Inner projections for two particles on a sphere, with Lorentzian repulsion

Two spin-½ fermions on the surface of a sphere in ℝ³ have H = −½(∇₁² + ∇₂²) + V, with V = 3/(1 + r²) along the chord r, for unit radius. E is the second level of symmetry ¹P°, whose states are functions of r times z₁ + z₂.

Bounds are rounded outwards (lower ones down, upper ones up). Gaps come from the printed numbers.

Write the state as f(r) times the free state with orbital momenta 0 and 1. On f, H = 1 + K + V, and means ⟨…⟩ have the weight r(4 − r²) on [0, 2]. Here Krᵏ = ¼k(k + 4) rᵏ − k² rᵏ⁻², so Kr² = −4 + 3r² and Kr³ = −9r + (21/4)r³. Its levels are 0, 3, 8, 15, … ⟨Krᵏ⟩ = 0 and ⟨r⟩ = 16/15 give ⟨r²⟩ = 4/3, ⟨r³⟩ = 64/35, ⟨r⁴⟩ = 8/3, ⟨r⁵⟩ = 256/63, ⟨r⁶⟩ = 32/5, ⟨r⁷⟩ = 1024/99 and ⟨r⁸⟩ = 256/15.

Schwarz's inequality gives V ≥ |g⟩⟨g|/⟨g²/V⟩ for any g. Choosing g = (K − ε)f makes this weaker repulsion solvable: it lifts as many of K's levels above ε as the quadratic form G = ⟨fg⟩ + ⟨g²/V⟩ has negative directions. Try f = 1 − (3/4)r², with Kf = 3 − (9/4)r² and 1/V = (1 + r²)/3:
⟨f²⟩ = ⟨1 − (3/2)r² + (9/16)r⁴⟩ = 1 − 2 + 3/2 = 1/2
⟨(1 + r²)f²⟩ = ⟨1 − (1/2)r² − (15/16)r⁴ + (9/16)r⁶⟩ = 1 − 2/3 − 5/2 + 18/5 = 43/30.
So G = (43/90)(ε − 3)² − (1/2)(ε − 3), negative from 3.000 to 4.047. Hence E − 1 ≥ 4.046.

At ε = 4.459, one of two levels must be lifted:
f = 1 − 0.238r² − 0.298r³
g = −3.507 + 2.682r + 0.347242r² − 0.235718r³
⟨fg⟩ ≈ ⟨−3.507 + 2.682r + 1.181908r² + 0.171052r³ − 0.8818796r⁴ − 0.047377232r⁵ + 0.070243964r⁶⟩ ≈ −0.852176
⟨g²/V⟩ ≈ ⟨4.099683 − 6.270516r + 5.6855392r² − 5.0985386r³ + 1.2045848r⁴ + 1.1174099r⁵ − 0.36275046r⁶ − 0.05456746r⁷ + 0.018520992r⁸⟩ ≈ 0.851696.
G ≈ −0.000480 < 0, so E − 1 ≥ 4.459. Bazley's projection on 2, 3, 4, 8 and 16 of K's eigenfunctions gives 4.291, 4.444, 4.4589, 4.46100012 and 4.461000811.

Building f from the first n of 1, r², r³, …, with Rayleigh–Ritz in the same, encloses E − 1. Gaps are relative to V's shift of this level, about 1.46.
n | lower | upper | gap | time
3 | 4.4598 | 4.4611 | 0.089% | 10 ms
4 | 4.4599 | 4.4611 | 0.082% | 20 ms
6 | 4.4609950 | 4.4610010 | 0.00041% | 20 ms
8 | 4.46100063 | 4.46100082 | 1.3×10⁻⁵% | 40 ms
12 | 4.46100081129 | 4.46100081134 | 3.4×10⁻⁹% | 0.10 s
So 5.46100081129 ≤ E ≤ 5.46100081134.